Temple and Schur bounds for Ni₂Cr₂ as a cubane

Sites 1, 2 are Ni²⁺ (s = 1); sites 3, 4 are Cr³⁺ (s = 3/2). H = Σ J Sᵢ·Sⱼ over 6 bonds (model values, cm⁻¹):
J = 16 on 3–4
J = 8 on 1–3, 2–3, 2–4
J = 7 on 1–4
J = −4 on 1–2
Bound E(S), the lowest energy of total spin S, and find the ground state's spin.

Bounds are rounded outwards (lower ones down, upper ones up), and the squared elements w and the terms of Schur's sum are rounded up. Errors and differences come from the printed numbers.

With S(…) summing spins, H is H₀ = −4 S₁·S₂ + 16 S₃·S₄ + 8 S(1,2)·S(3,4) plus V = −S₁·S₄. If S(1,2) and S(3,4) have spins a and b, H₀ has Kambe's levels ε = −6 a(a+1) + 4 b(b+1) + 4 S(S+1) − 52. Also −S₁·S₄ ≥ −1×(3/2) = −1.5.

By Weyl, a sector's nth level is at least its nth ε − 1.5; ρ is this bound for n = 2. Its first Kambe state has ⟨H⟩ = η ≥ E, where each bond of V adds J × projection factors × the dot product of the groups it joins. V's squared elements w to other states follow from 6j symbols, and only nonzero ones are listed. Temple gives E ≥ η − Σw/(ρ − η) if η < ρ. The Schur complement gives E ≥ L if L < ρ and Σ w/(ε − 1.5 − L) ≤ η − L.

S = 1, 7 multiplets: (a, b) = (2, 1) at ε = −72, (1, 0) at −56, (2, 2) at −56, (1, 1) at −48, …
  η = −72 − 1×(1/2)×(1/2)×(−3) = −71.25, and ρ = −57.5.
  To (1, 0) at −56: w < 1.042
  To (2, 2) at −56: w = 9/20 = 0.45
  To (1, 1) at −48: w < 0.1042
  To (1, 2) at −32: w < 0.01667
  Temple: E ≥ −71.25 − 1.61287/13.75 ≥ −71.368.
  Schur: L = −71.363 works, as 1.042/13.863 + 0.45/13.863 + 0.1042/21.863 + 0.01667/37.863 ≤ 0.0752 + 0.0325 + 0.0048 + 0.0005 = 0.113 ≤ 0.113.

S = 2, 8 multiplets: (a, b) = (2, 0) at ε = −64, (2, 1) at −56, (2, 2) at −40, (1, 1) at −32, …
  η = −64 + 0 = −64, and ρ = −57.5.
  To (2, 1) at −56: w = 15/8 = 1.875
  To (1, 1) at −32: w = 5/8 = 0.625
  Temple: E ≥ −64 − 2.5/6.5 ≥ −64.385.
  Schur: L = −64.297 works, as 1.875/6.797 + 0.625/30.797 ≤ 0.2759 + 0.0203 = 0.2962 ≤ 0.297.

S = 0, 3 multiplets: (a, b) = (2, 2) at ε = −64, (1, 1) at −56, (0, 0) at −52.
  η = −64 − 1×(1/2)×(1/2)×(−6) = −62.5, and ρ = −57.5.
  To (1, 1) at −56: w = 1
  Temple: E ≥ −62.5 − 1/5 ≥ −62.700.
  Schur: L = −62.693 works, as 1/5.193 ≤ 0.1926 ≤ 0.193.

Diagonalization certifies −71.352465 ≤ E(1) ≤ −71.352464. Errors from that upper end, relative to η − E ≈ −71.25 + 71.352464 = 0.102464, with Schur and Ritz keeping the lowest Kambe states exactly:
  Weyl: ≥ −73.5 (2096%)
  Temple: ≥ −71.368 (15%)
  1 state: ≥ −71.363 (10%), ≤ −71.25 (100%)
  3 states: ≥ −71.35314 (0.66%), ≤ −71.3449 (7.4%)
  5 states: ≥ −71.352483 (0.019%), ≤ −71.35218 (0.28%)

For other spins Weyl gives E(3) ≥ −33.5 from (2, 1), E(4) ≥ 14.5 from (2, 2), E(5) ≥ 78.5 from (2, 3). So S = 1 is lowest, by between −64.297 + 71.352464 = 7.055464 and −64 + 71.352465 = 7.352465 cm⁻¹.